A spin-6 Bose gas with collision energies 0, 5, 1, 4, 9, 5, 8: bounds for all particle numbers

N bosons of spin f = 6 share one spatial mode, so each has 13 states. With n_F the number of pairs of total spin F = 0, 2, 4, 6, 8, 10, 12,
H = 5 n₂ + n₄ + 4 n₆ + 9 n₈ + 5 n₁₀ + 8 n₁₂.
Bound the ground-state energy E_N for every N, and the energy per pair e = lim 2E_N/N².

Bounds are rounded outwards (lower ones down, upper ones up), and the certificate's constant and x_F terms down. Pair fractions are rounded to sum to 1.

The energy per pair is linear in the fractions x_F of pairs with each F, and any condensate bounds it from above. In one Zeeman state the x_F are squared Clebsch–Gordan coefficients, and the energies are about 8 for |6⟩, 6.565 for |5⟩, 7.583 for |4⟩, 6.541 for |3⟩, 5.634 for |2⟩, 5.911 for |1⟩ and 5.551 for |0⟩. The lowest has x = (1/13, 14/143, 252/2431, 400/3553, 350/2717, 15876/96577, 30492/96577). Among all superpositions of two Zeeman states, the following have the two lowest interior minima. The state √p |6⟩ + √(1 − p) |−5⟩ has at most 8 p² + (151/23) (1 − p)² + 5.9890 p(1 − p), which is at most 5.079 at p = 0.416. The state √p |3⟩ + √(1 − p) |−3⟩ has at most 6.5406 p² + 6.5406 (1 − p)² + 7.6224 p(1 − p), which is at most 5.176 at p = 1/2. Varying all 13 amplitudes gives e ≤ 4.759, with x ≈ (0.0769, 0, 0, 0.3746, 0, 0.3760, 0.1725).

For k = 1, …, 12, the rank-k multipole's square, N + 2 Σ R_k(F) n_F with the 6j symbol R_k(F) = 13{6 6 F; 6 6 k}, isn't negative. So G_k = Σ R_k(F) x_F ≥ −1/(N − 1), which tends to 0. Minimizing over the x_F under such conditions bounds e from below. Start from e ≥ 0 at x₀ = 1, and each time impose the violated one that gains most. Only the closest runners-up are named, and bounds come from the unrounded minima.
1. G₁ = (−42 x₀ − 39 x₂ − 32 x₄ − 21 x₆ − 6 x₈ + 13 x₁₀ + 36 x₁₂)/42 is −1 there. Imposing G₁ ≥ 0 gives e ≥ 3.818, at x₀ = 13/55 and x₁₀ = 42/55. In its place, G₉ (which was −1.0) would give 2.655, G₇ (which was −1.0) would give 1.633 and G₃ (which was −1.0) would give 0.941.
2. G₉ = (−9044 x₀ + 4522 x₂ − 3192 x₄ + 1505 x₆ + 2762 x₈ + 349 x₁₀ + 4 x₁₂)/9044 is −0.207 there. Imposing G₉ ≥ 0 gives e ≥ 4.200, at x₄ ≈ 0.156, x₆ ≈ 0.176 and x₁₀ ≈ 0.668. In its place, G₃ (which was −0.56) would give 4.100, G₂ (which was −0.036) would give 3.839 and G₁₁ (which was −0.24) would give 3.834.
3. G₃ = (−308 x₀ − 184 x₂ + 19 x₄ + 140 x₆ + 58 x₈ − 132 x₁₀ + 121 x₁₂)/308 is −0.197 there. Imposing G₃ ≥ 0 gives e ≥ 4.502, at x₄ ≈ 0.168, x₆ ≈ 0.257, x₁₀ ≈ 0.430 and x₁₂ ≈ 0.145. In its place, G₂ (which was −0.21) would give 4.406.
4. G₄ = (47124 x₀ + 17136 x₂ − 17297 x₄ − 12600 x₆ + 16542 x₈ − 1584 x₁₀ + 9801 x₁₂)/47124 is −0.115 there. Imposing G₄ ≥ 0 gives e ≥ 4.758, at x₀ ≈ 0.077, x₆ ≈ 0.375, x₁₀ ≈ 0.376 and x₁₂ ≈ 0.172. In its place, G₂ (which was −0.036) would give 4.546.
All 12 now hold. As Σ x_F = 1,
5 x₂ + x₄ + 4 x₆ + 9 x₈ + 5 x₁₀ + 8 x₁₂ ≥ 4.758 + 2.597 G₁ + 2.977 G₉ + 1.406 G₃ + 2.222 G₄ + 1.1969 x₂ + 2.659 x₈,
so for every N, 4.758 N(N − 1) − 9.202 N ≤ 2E_N ≤ 4.759 N(N − 1). This certificate is rounded.

Before rounding, the two sides agree within 10⁻⁵, so no condensate beats the best one found by more than that, while the mean over all pair states is 544/91. Unrounded, the best condensate has, for k ≤ 8, G₁ ≈ 0, G₂ ≈ 0, G₃ ≈ 0, G₄ ≈ 0, G₅ ≈ 0, G₆ ≈ 0.37, G₇ ≈ 0, G₈ ≈ 0.

At finite N, the bounds on E_N are:
N | ≥ (same certificate) | ≥ (linear program at this N) | ≤ (diagonalization) | ≤ (condensate)
4 | 10.1 | 15.4 | 20.5 | 28.6
5 | 24.5 | 29.0 | 39.2 | 47.6
6 | 43.7 | 46.4 | 60.5 | 71.4
8 | 96.4 | 96.4 | 119.6 | 133.3
9 | 129.8 | 129.8 | 156.7 | 171.4